A one-dimensional cluster A₂BC with contact forces

The real line holds two bosons A of mass 9, one particle B of mass 2 and a fixed centre C. H = Σpᵢ²/2mᵢ + Σgᵢⱼδ(xᵢ − xⱼ) over six pairs (ħ = 1), where g(AA) = 1, g(AB) = −1, g(AC) = −2 and g(BC) = 0. Is A₂BC stable, and where is the bottom E of its spectrum?

Decimal bounds, including those on the margin of stability, are rounded outwards (lower ones down, upper ones up). Percentages come from the printed bounds.

A pair of reduced mass μ has the cusp exp(−κ|x|), with κ = −μg: κ(AA) = −1 × 9/2 = −9/2, κ(AB) = 1 × 18/11 = 18/11, κ(AC) = 2 × 9 = 18 and κ(BC) = 0 × 2 = 0. So AB is bound at −½ × 18/11 × 1 = −9/11 and AC is bound at −½ × 18 × 2 = −18.

Share each particle's kinetic energy equally among its attractive pairs (two for A, two for B), which then have reduced masses μ(AB) = 36/11 and μ(AC) = 18. Dropping the AA repulsion leaves E ≥ −Σμg²/2 = −828/11 ≥ −75.2728.

Barta: E is at least the least Hψ/ψ of any positive ψ. The product ψ of the six cusps cancels every δ, and decays in each gap at the rate a = Σκ of the pairs spanning it. With vᵢ = −∂ᵢ ln ψ/mᵢ, the six orderings up to reflection have
ordering | a | v | Hψ/ψ = −Σ½mv² | probability, rounded to sum to 1
AABC | 333/22, 432/11, 36 | −37/22, −59/22, 18/11, 0 | −12321/968 − 31329/968 − 324/121 = −23121/484 | 0.0163
AACB | 333/22, 432/11, 36/11 | −37/22, −59/22, 0, 18/11 | −12321/968 − 31329/968 − 324/121 = −23121/484 | 0.1794
ABAC | 333/22, 333/22, 36 | −37/22, 0, −51/22, 0 | −12321/968 − 23409/968 = −17865/484 | 0.0423
ABCA | 333/22, 333/22, 333/22 | −37/22, 0, 0, 37/22 | −12321/968 − 12321/968 = −12321/484 | 0.1007
ACAB | 333/22, 333/22, 36/11 | −37/22, 0, 29/22, 18/11 | −12321/968 − 7569/968 − 324/121 = −11241/484 | 0.4656
BAAC | 36/11, 333/22, 36 | −18/11, −29/22, −51/22, 0 | −324/121 − 7569/968 − 23409/968 = −16785/484 | 0.1957
The least value, in AABC and AACB, proves E ≥ −23121/484 ≥ −47.7707. The probabilities go as 1/Πa, and averaging with their unrounded values gives E ≤ −31.0756.

The v need not be a gradient. Squaring ∂ᵢ + mᵢvᵢ proves E ≥ −max Σ½mv² whenever the separation speeds of two neighbours, before and after their exchange, add up to at least −2g: −2 for AA, 2 for AB, 4 for AC and 0 for BC. The centre C keeps v = 0. The optimum rounds to this, with v reversed and negated in mirror images.
ordering | v | Σ½mv²
AABC | −1.25, −2.25, 1.4, 0 | 31.7725
AACB | −1.26, −2.26, 0, 1.4 | 32.0884
ABAC | −1.69, −0.41, −2.06, 0 | 32.11675
ABCA | −1.82, 0, 0, 1.94 | 31.842
ACAB | −1.8, 0, 1.74, 1.92 | 31.8906
BAAC | −1.92, −1.2, −2.2, 0 | 31.9464
In ACAB, for instance, AC has 1.8 + 2.2 = 4 with CAAB, CA has 1.74 + 2.26 = 4 with AACB and AB has 0.18 + 1.82 = 2 with ACBA. Hence E ≥ −32.11675.

For an upper bound, let the rate in a gap depend freely on the two groups that it separates: a = 15.8 for A–ABC, 3.4 for B–A₂C, 35.6 for C–A₂B, 36.9 for A₂–BC and 16.6 for AB–AC.
ordering | probability, rounded to sum to 1 | v | Σ½mv² | contacts Σga
AABC | 0.0191 | −79/45, −211/90, 0.65, 0 | 39.03 | 15.8 − 36.9 = −21.1
AACB | 0.2002 | −79/45, −211/90, 0, 1.7 | 41.49 | 15.8 − 73.8 = −58
ABAC | 0.0425 | −79/45, −0.4, −19/9, 0 | 34.08 | −15.8 − 16.6 − 71.2 = −103.6
ABCA | 0.0957 | −79/45, −0.4, 0, 79/45 | 27.90 | −15.8 − 31.6 = −47.4
ACAB | 0.4450 | −79/45, 0, 22/15, 1.7 | 26.44 | −31.6 − 33.2 − 3.4 = −68.2
BAAC | 0.1975 | −1.7, −22/15, −19/9, 0 | 32.63 | −3.4 + 16.6 − 71.2 = −58
The unrounded entries give E ≤ −31.3767, and sums of 3, 8 and 24 such functions, with identical particles told apart and then symmetrized, give −31.4393, −31.5730 and −31.6129 (0.87 s).

Against E ≤ −31.6129, relative gaps are 138% for shared kinetic energy, 51% for Barta and 1.1% for the unrounded v, whose bound is −31.9533 (9 ms). Dropping the AA repulsion lowers that to −39.421. Uncertified, the optimum's multipliers (and the trial state) give probability 0.400 (0.430) to ACAB, 0.247 (0.222) to AACB and 0.188 (0.187) to BAAC, the trial state's three likeliest orderings, while ⟨δ⟩ is 5.82 (6.43) for AA, 3.02 (2.95) for AB, 15.92 (15.96) for AC and 2.92 (2.94) for BC.

The same bound on the fragments gives thresholds of at least −28.6990 for B + A₂C, at least −18.9887 for A + ABC, −207/11 for AB + AC, at least −1.9321 for C + A₂B and 0 for A₂ + BC. So A₂BC is stable, by at least 2.9139, or about 9.2% of |E|.